Raising a lower bound with many small moment matrices: 4 electrons in 6 orbitals of Sc(S)H₂⁻ with its Sc–S bond stretched to 4.10 Å

Sc(S)H₂⁻, trigonal planar at the metal, with its Sc–S bond stretched from 2.14 to 4.10 Å. It lies in the yz plane. Bond lengths in Å: Sc–H4 1.78. We keep 4 electrons in 6 localized RHF/def2-SVP orbitals, and freeze the other 36. Filled in the mean field: 1 = σ(Sc–H4), 2 = σ(Sc–S). Empty: 3 = σ*(Sc–S), 4 = dz²(Sc), 5 = dyz(Sc), 6 = dx²−y²(Sc).

Let a_p and b_p remove an up and a down electron from orbital p, and E_pq = a_p†a_q + b_p†b_q. Then H = Σ h_pq E_pq + ½ Σ (pq|rs) (E_pq E_rs − δ_qr E_ps) is defined by these rounded integrals, with h_pq = h_qp and (pq|rs) = (qp|rs) = (rs|pq). Any others are set to zero. That can drop small repulsion integrals, apart from their mean field, which we add to h. With that and the rounding, this H is only a model of the active space. Energies are in millihartree.
h11 = −1171, h22 = −674, h33 = −521, h44 = −853, h55 = −783, h66 = −697, h12 = −63, h13 = 64, h15 = 7, h16 = −22, h23 = −78, h24 = −9, h25 = 16, h26 = −63, h34 = 12, h35 = −20, h36 = −85, h45 = −19, h46 = −12, h56 = 27
(11|11) = 531, (11|22) = 182, (11|33) = 172, (11|44) = 305, (11|55) = 327, (11|66) = 333, (22|22) = 247, (22|33) = 238, (22|44) = 256, (22|55) = 250, (22|66) = 238, (33|33) = 282, (33|44) = 207, (33|55) = 204, (33|66) = 199, (44|44) = 551, (44|55) = 502, (44|66) = 458, (55|55) = 530, (55|66) = 471, (66|66) = 469
(12|12) = 7, (13|13) = 13, (15|15) = 31, (16|16) = 42, (23|23) = 81, (24|24) = 11, (25|25) = 7, (26|26) = 20, (34|34) = 6, (36|36) = 12, (45|45) = 16, (46|46) = 18, (56|56) = 25
(11|12) = 32, (11|13) = −55, (11|15) = −39, (11|16) = 57, (11|23) = 45, (11|25) = −12, (11|26) = 36, (11|34) = 7, (11|35) = 15, (11|36) = −10, (11|45) = 10, (11|46) = 6, (11|56) = −28, (22|12) = −12, (22|15) = 16, (22|16) = −17, (22|23) = −12, (22|24) = 9, (22|36) = 14, (33|12) = −14, (33|13) = 10, (33|15) = 8, (33|16) = −6, (33|23) = −66, (33|24) = 6, (33|36) = 15, (44|13) = −18, (44|14) = 7, (44|15) = 58, (44|16) = −52, (44|23) = 78, (44|24) = 6, (44|26) = 64, (44|34) = 16, (44|36) = 34, (44|46) = −6, (55|13) = −23, (55|15) = 56, (55|16) = −49, (55|23) = 73, (55|24) = 10, (55|26) = 64, (55|34) = 18, (55|36) = 28, (66|13) = −27, (66|15) = 38, (66|16) = −44, (66|23) = 68, (66|26) = 65, (66|34) = 11, (66|36) = 25
(12|15) = −8, (12|16) = 10, (12|23) = 9, (13|15) = 9, (13|16) = −12, (13|23) = −14, (13|26) = −6, (13|56) = 6, (15|16) = −29, (15|23) = 9, (15|26) = 10, (15|36) = 13, (16|23) = −10, (16|26) = −9, (16|35) = 6, (16|36) = −14, (16|56) = −8, (23|26) = 19, (24|34) = 7, (26|36) = 8, (45|56) = −7

E₀ is the lowest energy of this finite-basis H for 4 electrons with total spin 0. ⟨H⟩ is linear in the moments γ_pq = ⟨E_pq⟩ and Γ(pq|rs) = ⟨E_pq E_rs⟩ − δ_qr γ_ps, the spin-free one- and two-electron reduced density matrices (RDMs). As H is real, we can take the state to be real, with γ_pq = γ_qp and Γ(pq|rs) = Γ(rs|pq) = Γ(qp|sr). Minimizing ⟨H⟩ over all values of the moments that meet a chosen set of necessary conditions is a semidefinite program, and gives a lower bound (the variational 2-RDM method, or bootstrap).

Our operators are the excitations E_pq, the triplet excitations M_pq = √6 b_p†a_q, the singlet pairs S_pq = b_q a_p + b_p a_q, the triplet pairs T_pq = √6 a_q a_p, the hole pairs S† and T†, and c_p = √2 a_p and c†. The square roots only clear fractions. Averaging a state over all directions of its spin leaves γ and Γ unchanged, so we always do so, for trial states too. Then γ and Γ determine the averages of our operators' products. Normal ordering gives
⟨E_pq†E_rs⟩ = δ_pr γ_qs + Γ(qp|rs)
⟨T_pq†T_rs⟩ = Γ(pr|qs) − Γ(ps|qr)

The N-representability conditions that we impose are:
- Sum rules, two for the number of electrons and one for the total spin: Σ γ_pp = 4, Σ_r Γ(pq|rr) = 3γ_pq and Σ_r Γ(pr|rq) = 0.
- Box bounds: 0 ≤ γ_pp ≤ 2, 0 ≤ Γ(pp|qq) ≤ 4, and any other γ is within ±1 and Γ within ±2.
- ⟨A†A⟩ ≥ 0 for each single operator A above.
- The square O†O has ⟨O†O⟩ ≥ 0 for every real combination O of the operators in a chosen basis, so that their moment matrix ⟨A†B⟩ is positive semidefinite. It has a block for each type of operator, and the constant 1 counts as type E. Complete blocks give the P (S, T), Q (S†, T†) and G (E, M) conditions.

This H is small enough to diagonalize, so we do that first. To make a trial state, we take the main kets of the exact lowest state, and optimize and round their amplitudes. This trial state, which we don't normalize, gives an upper bound. In its kets, pq creates the singlet pair a_p†b_q† + a_q†b_p†, and pp creates a_p†b_p†.
ψ = 500|11 22⟩ − 186|11 33⟩ − 80|11 36⟩ + 58|11 34⟩ − 49|11 24⟩ − 36|12 33⟩ − 30|11 23⟩ + 30|11 26⟩ − 29|11 66⟩ − 22|22 66⟩ − 21|12 36⟩ − 17|11 44⟩ + 17|11 46⟩ − 16|22 55⟩ + 16|22 56⟩ − 12|16 22⟩ + 11|12 34⟩ − 11|12 66⟩ − 11|22 33⟩ + 10|13 22⟩ + 10|14 22⟩ + 10|33 66⟩ + 9|15 22⟩ − 9|15 26⟩ − 6|15 23⟩ + 6|15 36⟩ + 6|16 33⟩ + 6|33 55⟩ − 6|33 56⟩ − 5|22 35⟩ + 4|12 46⟩ + 4|15 66⟩ + 3|13 66⟩ + 3|15 24⟩ − 3|15 33⟩ − 3|15 34⟩ + 3|22 36⟩ + 3|23 66⟩ − 2|15 46⟩ + 2|23 55⟩ + 2|25 36⟩ + 2|25 66⟩ − 2|26 33⟩ − 2|34 66⟩ − |23 56⟩ + |26 34⟩ + |34 56⟩
Its energy is U ≈ −2246.114, and its correlation energy, counted from its first ket, is 48. The orbitals hold 1.97, 1.61, 0.31, 0.04, 0.01 and 0.07 electrons, each rounded separately. By the gap we mean U minus the lower bound, and by a gain or loss a rise or fall of the lower bound. We also solve with complete blocks beforehand, and use that bound and E₀ to judge our progress and decide when to stop.

We start with these operators in the basis:
Complete blocks: M, S, S†, T†
The bound is then −2404.8.

Small matrices are cheaper than large ones, so instead of enlarging that basis we now choose small sets of operators of one type, and require each set's own moment matrix to be positive semidefinite. Sets may overlap. A step can start a new set, extend one, or merge two, and its cost is the number of new entries below the diagonal. At each step we look for moves that would rule out the current minimizer, and shortlist them by cheap estimates that use ψ. We try each candidate by solving again, and keep the one that gains most for its cost. Those that we show or work through are picked afterwards: the best of each sort of move, and a random sample of the others. Choices are made before rounding, and ties or very near ties are broken arbitrarily. Gains, losses and computed bounds follow from the rounded gaps, so a very small gain or loss shows as zero. Moments, matrix entries, weights and other diagnostics are each rounded from unrounded values, so they can disagree in the last digits, or show as zero when small. Numbers are computed in floating point unless they are called proved. Proved bounds are rounded outwards, and the windows between them come from the printed numbers, as do percentages. By the minimizer we mean the optimal moments, taken near their analytic centre if they aren't unique.

Steps 1 to 16, showing only what we keep:
step | gap | choice | cost | gain
1 | 158.7 | start {T23, T36} | 1 | 42.9
2 | 115.8 | start {T14, T45} | 1 | 19.1
3 | 96.7 | start {T34, T46} | 1 | 18.7
4 | 78.0 | start {T16, T56} | 1 | 16.7
5 | 61.3 | start {T14, T46} | 1 | 10.6
6 | 50.7 | start {T15, T56} | 1 | 8.0
7 | 42.7 | start {T24, T46} | 1 | 4.6
8 | 38.1 | add T25 to {T16, T56} | 2 | 7.6
9 | 30.5 | merge {T14, T46} and {T24, T46} | 1 | 4.1
10 | 26.38 | start {T23, T26} | 1 | 2.06
11 | 24.32 | start {T13, T23} | 1 | 2.61
12 | 21.71 | merge {T23, T26} and {T13, T23} | 1 | 1.51
13 | 20.20 | merge {T15, T56} and {T16, T25, T56} | 2 | 1.33
14 | 18.87 | start {E15, E23, E32} | 3 | 1.75
15 | 17.12 | add E44 to {E15, E23, E32} | 3 | 2.37
16 | 14.75 | start {T25, T35} | 1 | 0.84

The dual solution is a certificate: it writes ⟨H⟩ as the bound plus nonnegative terms, such as weighted squares. A term's slack is its value in ψ, so the slacks add up to the gap and show where the bound, or ψ, falls short. In a tight certificate, an operator's square can therefore have a large weight only if the operator nearly annihilates ψ. A certificate's split into squares isn't unique, so squares that we quote in different places can come from different splits.

Step 17. The gap is 13.91. We try 21 candidates, and show 8.
Terms with most slack, taking at most one from each block: the square of M16 − 0.56 M12 + 0.52 M13 + 0.21 M26 + … with weight 24 has 2.5; the square of E15 + 0.66 E44 + 0.54 E23 + 0.32 E32 with weight 21 has 1.2; the square of T56 − 0.43 T25 + 0.35 T16 + 0.19 T15 with weight 61 has 1.1.
candidate | a violated O | ⟨O†O⟩ | in ψ | cost | gain
merge {T14, T45} and {T25, T35} | T45 + 0.8 T35 + 0.7 T25 | −0.33 | 0.007 | 4 | 1.40
add T25 to {T14, T45} | T45 + 0.9 T25 | −0.13 | 0.014 | 2 | 0.66
add T35 to {T14, T45} | T45 + 0.9 T35 | −0.18 | 0.002 | 2 | 1.17
add T45 to {T25, T35} | T45 + 0.9 T35 | −0.18 | 0.002 | 2 | 1.00
start {E16, E23, E32} | E16 − 0.5 E23 − 0.4 E32 | −0.13 | 0.091 | 3 | 0.48
start {T13, T16} | T16 − 0.5 T13 | −0.084 | 0.048 | 1 | 0.47
start {T35, T45} | T45 + 0.9 T35 | −0.18 | 0.002 | 1 | 0.73
start {T35, T45, T56} | T45 + 0.7 T35 − 0.5 T56 | −0.22 | 0.002 | 3 | 0.88
We start {T35, T45}.

Step 18. The gap is 13.18. We try 23 candidates, and show 7.
candidate | a violated O | ⟨O†O⟩ | in ψ | cost | gain
merge {T14, T45} and {T35, T45} | T45 + 0.7 T35 − 0.3 T14 | −0.037 | 0.010 | 1 | 0.44
add E62 to {E15, E23, E32, E44} | E15 + 0.2 E44 + 0.2 E62 | −0.039 | 0.052 | 4 | 2.25
add T13 to {T25, T35} | T35 + 0.7 T25 + 0.3 T13 | −0.062 | 0.070 | 2 | 0.40
start {E16, E32, E44} | E16 − 0.4 E44 − 0.2 E32 | −0.051 | 0.054 | 3 | 0.33
start {T12, T56} | T56 + 0.1 T12 | −0.047 | 0.033 | 1 | 0.40
start {T23, T46} | T23 − T46 | −0.082 | 0.039 | 1 | 0.06
start {T45, T56} | T45 − 0.8 T56 | −0.051 | 0.0006 | 1 | 0.08
We add E62 to {E15, E23, E32, E44}.

Step 19. The gap is 10.93. We try 22 candidates, and show 6.
The off-diagonal moments that lower the minimizer's energy most, relative to ψ, are Γ(23|44) = −0.09 (−0.02 in ψ; coefficient 156 in ⟨H⟩, counting every term with this moment), Γ(16|44) = 0.06 (0.00 in ψ; coefficient −104 in ⟨H⟩), Γ(11|23) = −0.25 (−0.18 in ψ; coefficient 90 in ⟨H⟩) and Γ(16|23) = 0.33 (0.06 in ψ; coefficient −20 in ⟨H⟩).
candidate | a violated O | ⟨O†O⟩ | in ψ | cost | gain
merge {T14, T45} and {T35, T45} | T45 + 0.7 T35 − 0.3 T14 | −0.041 | 0.010 | 1 | 0.47
add E16 to {E15, E23, E32, E44, E62} | E16 − 0.5 E23 − 0.4 E32 | −0.16 | 0.091 | 5 | 2.23
add T16 to {T25, T35} | T25 + T35 + 0.6 T16 | −0.090 | 0.047 | 2 | 0.44
add T45 to {T25, T35} | T45 + 0.9 T25 | −0.072 | 0.014 | 2 | 0.32
start {E16, E23, E32} | E16 − 0.5 E23 − 0.4 E32 | −0.16 | 0.091 | 3 | 0.83
start {T25, T45} | T45 + 0.9 T25 | −0.072 | 0.014 | 1 | 0.10
We merge {T14, T45} and {T35, T45}.

Step 20. The gap is 10.46. We try 21 candidates, and show 5.
Slack in each block or other part of the certificate, leaving out any that rounds to zero: E 1.0, M 4.9, S 1.7, S† 0.6, T 1.9, T† 0.4.
The minimizer has Γ(16|23) = 0.33 (0.06 in ψ; coefficient −20 in ⟨H⟩), Γ(16|32) = 0.05 (−0.03 in ψ; coefficient −20 in ⟨H⟩), γ22 = 1.43, γ33 = 0.36, γ66 = 0.09, Γ(16|61) = −0.05, Γ(23|23) = −0.51 and Γ(23|32) = 0.00. For O = E16 − 0.5 E23 − 0.4 E32,
⟨O†O⟩ = [γ66 + Γ(16|61)] + 0.25[γ33 + Γ(23|32)] + 0.16[γ22 + Γ(23|32)] − Γ(16|32) − 0.8Γ(16|23) + 0.4Γ(23|23) = 0.040 + 0.090 + 0.229 − 0.050 − 0.264 − 0.204 = −0.159, against 0.091 in ψ.
candidate | a violated O | ⟨O†O⟩ | in ψ | cost | gain
merge {T25, T35} and {T14, T35, T45} | T25 + T45 − 0.3 T14 | −0.10 | 0.012 | 2 | 0.44
add E16 to {E15, E23, E32, E44, E62} | E16 − 0.5 E23 − 0.4 E32 | −0.16 | 0.091 | 5 | 2.13
add E33 to {E15, E23, E32, E44, E62} | E15 + 0.3 E44 − 0.2 E33 + 0.1 E32 + 0.1 E62 | −0.014 | 0.045 | 5 | 0.69
add T13 to {T25, T35} | T35 + 0.8 T25 + 0.3 T13 | −0.082 | 0.069 | 2 | 0.64
start {E16, E23, E32} | E16 − 0.5 E23 − 0.4 E32 | −0.16 | 0.091 | 3 | 0.85
We add E16 to {E15, E23, E32, E44, E62}.

Step 21. The gap is 8.33. We try 21 candidates, and show 6.
Terms with most slack: the square of E15 + 0.6 E44 − 0.47 E16 + 0.47 E23 + … with weight 29 has 1.2; the square of S16 − 0.97 S56 + 0.82 S66 − 0.56 S36 + … with weight 21 has 1.1.
The minimizer has Γ(23|55) = −0.020 (−0.002 in ψ; coefficient 146 in ⟨H⟩) and Γ(15|63) = 0.027 (−0.002 in ψ; coefficient 26 in ⟨H⟩). For A = T25, B = T35 and C = T16,
⟨A†A⟩ = Γ(22|55) − Γ(25|52) = 0.030
⟨A†B⟩ = Γ(23|55) − Γ(25|53) = −0.027, ⟨B†B⟩ = Γ(33|55) − Γ(35|53) = 0.024
⟨A†C⟩ = Γ(12|65) − Γ(15|62) = −0.054, ⟨B†C⟩ = Γ(13|65) − Γ(15|63) = −0.050, ⟨C†C⟩ = Γ(11|66) − Γ(16|61) = 0.16
So O = A + B + 0.5C has ⟨O†O⟩ = −0.064, against 0.033 in ψ.
candidate | a violated O | ⟨O†O⟩ | in ψ | cost | gain
merge {T15, T16, T25, T56} and {T25, T35} | T25 + T35 + 0.5 T16 | −0.064 | 0.033 | 3 | 0.42
merge {T25, T35} and {T14, T35, T45} | T25 + T45 − 0.4 T14 | −0.10 | 0.015 | 2 | 0.43
add T13 to {T23, T36} | T23 + 0.8 T36 − 0.3 T13 | −0.064 | 0.013 | 2 | 0.17
add T13 to {T25, T35} | T35 + 0.7 T25 + 0.3 T13 | −0.078 | 0.070 | 2 | 0.61
start {T23, T46} | T46 − 0.9 T23 | −0.080 | 0.032 | 1 | 0.05
start {T26, T46} | T26 − 0.9 T46 | −0.063 | 0.028 | 1 | 0.07
We add T13 to {T25, T35}.

Step 22. The gap is 7.72. We try 21 candidates, and show 6.
Off the diagonal, the energy is lowered most by Γ(11|15) = 0.08 (0.02 in ψ; coefficient −78 in ⟨H⟩), Γ(23|44) = −0.048 (−0.018 in ψ; coefficient 156 in ⟨H⟩) and Γ(16|44) = 0.034 (0.001 in ψ; coefficient −104 in ⟨H⟩).
The minimizer has Γ(16|33) = −0.09 (−0.01 in ψ; coefficient −12 in ⟨H⟩) and Γ(13|36) = 0.07 (0.00 in ψ; coefficient 0 in ⟨H⟩). For A = T26, B = T36 and C = T13,
⟨A†A⟩ = Γ(22|66) − Γ(26|62) = 0.011
⟨A†B⟩ = Γ(23|66) − Γ(26|63) = −0.011, ⟨B†B⟩ = Γ(33|66) − Γ(36|63) = 0.048
⟨A†C⟩ = Γ(12|36) − Γ(16|32) = 0.102, ⟨B†C⟩ = Γ(13|36) − Γ(16|33) = 0.16, ⟨C†C⟩ = Γ(11|33) − Γ(13|31) = 0.92
So O = A + 0.7B − 0.2C has ⟨O†O⟩ = −0.030, against 0.025 in ψ.
candidate | a violated O | ⟨O†O⟩ | in ψ | cost | gain
merge {T23, T36} and {T13, T23, T26} | T23 + T36 + 0.6 T26 − 0.4 T13 | −0.11 | 0.020 | 2 | 0.20
add E11 to {E15, E16, E23, E32, E44, E62} | E15 + 0.4 E44 + 0.2 E23 + 0.15 E32 + 0.13 E62 − 0.04 E11 | −0.0057 | 0.024 | 6 | 0.28
add E61 to {E15, E16, E23, E32, E44, E62} | E16 − 0.6 E44 − 0.5 E23 − 0.3 E32 + 0.1 E61 − 0.1 E62 | −0.016 | 0.026 | 6 | 0.71
add T46 to {T13, T23, T26} | T46 − 0.9 T23 | −0.068 | 0.032 | 3 | 0.08
start {T12, T13, T16} | T16 − 0.4 T13 − 0.1 T12 | −0.040 | 0.0051 | 3 | 0.34
start {T26, T46} | T26 − 0.9 T46 | −0.050 | 0.028 | 1 | 0.06
We add E61 to {E15, E16, E23, E32, E44, E62}.

Step 23. The gap is 7.01. We try 22 candidates, and show 7.
Slack by part: E 0.9, M 2.4, S 1.4, S† 0.4, T 1.7, T† 0.2.
candidate | a violated O | ⟨O†O⟩ | in ψ | cost | gain
merge {T23, T36} and {T13, T23, T26} | T23 + T36 + 0.6 T26 − 0.4 T13 | −0.10 | 0.020 | 2 | 0.18
add E33 to {E15, E16, E23, E32, E44, E61, E62} | E16 − 0.5 E44 − 0.2 E23 + 0.2 E33 − 0.1 E32 + 0.1 E61 | −0.013 | 0.032 | 7 | 0.58
add T13 to {T23, T36} | T23 + 0.8 T36 − 0.3 T13 | −0.057 | 0.013 | 2 | 0.15
add T14 to {T34, T46} | T46 − 0.6 T34 + 0.2 T14 | −0.013 | 0.0049 | 2 | 0.13
add T46 to {T13, T23, T26} | T46 − 0.9 T23 | −0.074 | 0.032 | 3 | 0.09
start {T12, T13, T16} | T16 − 0.4 T13 − 0.1 T12 | −0.039 | 0.0051 | 3 | 0.32
start {T13, T16, T26} | T16 − 0.9 T26 − 0.3 T13 | −0.057 | 0.025 | 3 | 0.12
We start {T12, T13, T16}.

Step 24. The gap is 6.69. We try 21 candidates, and show 9.
The minimizer has Γ(15|61) = −0.012 (−0.002 in ψ; coefficient −58 in ⟨H⟩) and Γ(15|66) = −0.040 (−0.013 in ψ; coefficient 76 in ⟨H⟩). For A = E15, B = E16 and C = E66,
⟨A†A⟩ = γ55 + Γ(15|51) = 0.0324
⟨A†B⟩ = γ56 + Γ(15|61) = −0.0241, ⟨B†B⟩ = γ66 + Γ(16|61) = 0.0212
⟨A†C⟩ = Γ(15|66) = −0.0398, ⟨B†C⟩ = Γ(16|66) = 0.0092, ⟨C†C⟩ = γ66 + Γ(66|66) = 0.100
So O = A + 0.9B + 0.3C has ⟨O†O⟩ = −0.0037, against 0.0053 in ψ.
candidate | a violated O | ⟨O†O⟩ | in ψ | cost | gain
merge {T23, T36} and {T13, T23, T26} | T26 + 0.9 T36 − 0.2 T13 | −0.043 | 0.026 | 2 | 0.10
add E51 to {E15, E16, E23, E32, E44, E61, E62} | E15 + 0.4 E44 + 0.34 E23 + 0.2 E32 + 0.13 E62 + 0.08 E51 | −0.0026 | 0.021 | 7 | 0.54
add E63 to {E15, E16, E23, E32, E44, E61, E62} | E15 + 0.8 E16 + 0.2 E63 + 0.1 E62 | −0.0091 | 0.016 | 7 | 0.53
add E66 to {E15, E16, E23, E32, E44, E61, E62} | E15 + 0.4 E66 + 0.3 E23 + 0.3 E44 + 0.2 E32 + 0.1 E62 | −0.0091 | 0.020 | 7 | 0.41
add T26 to {T34, T46} | T26 − T46 | −0.066 | 0.028 | 2 | 0.12
start {T23, T46} | T46 − 0.8 T23 | −0.056 | 0.025 | 1 | 0.03
start {T25, T45} | T45 + 0.7 T25 | −0.030 | 0.0089 | 1 | 0.05
start {T25, T45, T56} | T45 + 0.7 T25 − 0.7 T56 | −0.091 | 0.0055 | 3 | 0.17
start {T26, T46} | T26 − T46 | −0.066 | 0.028 | 1 | 0.08
We start {T26, T46}.

Step 25. The gap is 6.61. We try 20 candidates, and show 7.
The minimizer has Γ(15|61) = −0.012 (−0.002 in ψ; coefficient −58 in ⟨H⟩) and Γ(15|36) = −0.06 (−0.02 in ψ; coefficient 26 in ⟨H⟩). For A = E15, B = E16 and C = E63,
⟨A†A⟩ = γ55 + Γ(15|51) = 0.0316
⟨A†B⟩ = γ56 + Γ(15|61) = −0.0242, ⟨B†B⟩ = γ66 + Γ(16|61) = 0.0215
⟨A†C⟩ = Γ(15|36) = −0.064, ⟨B†C⟩ = Γ(16|36) = 0.001, ⟨C†C⟩ = γ33 + Γ(36|63) = 0.39
So O = A + B + 0.2C has ⟨O†O⟩ = −0.0049, against 0.011 in ψ.
candidate | a violated O | ⟨O†O⟩ | in ψ | cost | gain
merge {T23, T36} and {T13, T25, T35} | T36 + 0.9 T23 − 0.8 T25 − 0.4 T13 − 0.02 T35 | −0.13 | 0.033 | 6 | 0.21
merge {T23, T36} and {T13, T23, T26} | T26 + T36 − 0.2 T13 | −0.055 | 0.026 | 2 | 0.18
add E11 to {E15, E16, E23, E32, E44, E61, E62} | E15 + 0.3 E44 + 0.09 E62 + 0.06 E32 − 0.06 E61 − 0.05 E11 | −0.0016 | 0.017 | 7 | 0.30
add E33 to {E15, E16, E23, E32, E44, E61, E62} | E16 − 0.3 E44 + 0.2 E33 + 0.07 E61 − 0.04 E32 | −0.0074 | 0.025 | 7 | 0.48
add E63 to {E15, E16, E23, E32, E44, E61, E62} | E15 + 0.8 E16 + 0.2 E63 + 0.1 E62 | −0.0094 | 0.016 | 7 | 0.55
add E66 to {E15, E16, E23, E32, E44, E61, E62} | E15 + 0.4 E66 + 0.3 E23 + 0.3 E44 + 0.2 E32 + 0.1 E62 | −0.010 | 0.020 | 7 | 0.43
start {T45, T56} | T45 − 0.7 T56 | −0.036 | 0.0004 | 1 | 0.08
We merge {T23, T36} and {T13, T23, T26}.

Step 26. The gap is 6.43. We try 22 candidates, and show 6.
The minimizer has Γ(23|44) = −0.051 (−0.018 in ψ; coefficient 156 in ⟨H⟩) and Γ(34|43) = 0.052 (0.023 in ψ; coefficient 6 in ⟨H⟩). For A = T34, B = T24 and C = T14,
⟨A†A⟩ = Γ(33|44) − Γ(34|43) = 0.010
⟨A†B⟩ = Γ(23|44) − Γ(24|43) = −0.025, ⟨B†B⟩ = Γ(22|44) − Γ(24|42) = 0.028
⟨A†C⟩ = Γ(13|44) − Γ(14|43) = 0.038, ⟨B†C⟩ = Γ(12|44) − Γ(14|42) = 0.071, ⟨C†C⟩ = Γ(11|44) − Γ(14|41) = 0.27
So O = A + 0.9B − 0.4C has ⟨O†O⟩ = −0.051, against 0.0069 in ψ.
candidate | a violated O | ⟨O†O⟩ | in ψ | cost | gain
merge {T34, T46} and {T14, T24, T46} | T34 + 0.9 T24 − 0.4 T14 | −0.051 | 0.0069 | 2 | 0.25
add T34 to {T14, T24, T46} | T34 + 0.9 T24 − 0.4 T14 | −0.051 | 0.0069 | 3 | 0.25
add T36 to {T14, T24, T46} | T46 + 0.8 T36 | −0.023 | 0.0017 | 3 | 0.11
add T36 to {T26, T46} | T46 + 0.8 T36 | −0.023 | 0.0017 | 2 | 0.09
start {T45, T46, T56} | T45 + 0.7 T46 − 0.7 T56 | −0.062 | 0.0004 | 3 | 0.07
start {T45, T56} | T45 − 0.7 T56 | −0.027 | 0.0004 | 1 | 0.05
We merge {T34, T46} and {T14, T24, T46}.

We stop here to keep the program small. We end with 8 sets and 49 entries, for which the bound is −2252.29 and the gap is 6.18:
set | loss if removed
E15, E16, E23, E32, E44, E61, E62 | 10.31
T15, T16, T25, T56 | 23.59
T14, T35, T45 | 2.58
T13, T25, T35 | 1.24
T12, T13, T16 | 0.27
T26, T46 | 0.14
T13, T23, T26, T36 | 3.44
T14, T24, T34, T46 | 5.20
Merging all the sets of each type would take 126 entries and leave a gap of 4.48.

Completing every block, which gives all of P, Q and G, would leave a gap of 1.075. Adding the T1 and T2 conditions as well, ⟨O†O + OO†⟩ ≥ 0 for every cubic O, would leave 0.301.

The sum-of-squares certificate for the conditions that we chose, rounded to rational numbers and verified in exact arithmetic, proves E₀ ≥ −2252.30. These are some of its main squares:
weight | operator | slack
70 | S16 − 0.39 S13 − 0.24 S15 − 0.16 S66 + … | 0.3
63 | S23 − 0.78 S33 − 0.22 S22 − 0.16 S13 + … | 0.1
41 | E15 + 0.48 E44 + 0.39 E23 − 0.33 E16 + … | 0.9
29 | M16 − 0.44 M12 − 0.28 M13 + 0.28 M56 + … | 0.7
19 | S23† − 0.79 S22† − 0.37 S33† + 0.29 S26† + … | 0.1
15 | M66 + 0.61 M33 + 0.5 M44 + 0.5 M22 + … | 0.2
The operator S16 − 0.4 S13 takes an electron from the combination of orbitals φ6 − 0.4φ3 (where φ_p is orbital p), which holds only 0.019 electrons. So its square averages to only 0.016 in ψ, against 0.059 for S16 alone.
To see why S33 and S22 go together, note that S33|11 33⟩ = S22|11 22⟩. These kets have amplitudes −186 and 500 in ψ, so they cancel in S33 + 0.37 S22. Its square averages to 0.035 in ψ, against 0.47 for S33 alone.
Since E15 takes an electron from the nearly empty dyz(Sc), it nearly annihilates ψ, and its square averages to only 0.010 there.

With the trial state, we have proved −2252.30 ≤ E₀ ≤ −2246.11, a window of 6.19, or 13% of ψ's correlation energy. Our earlier diagonalization gave E₀ ≈ −2246.40, so the lower bound is off by 5.90 and the upper by 0.29.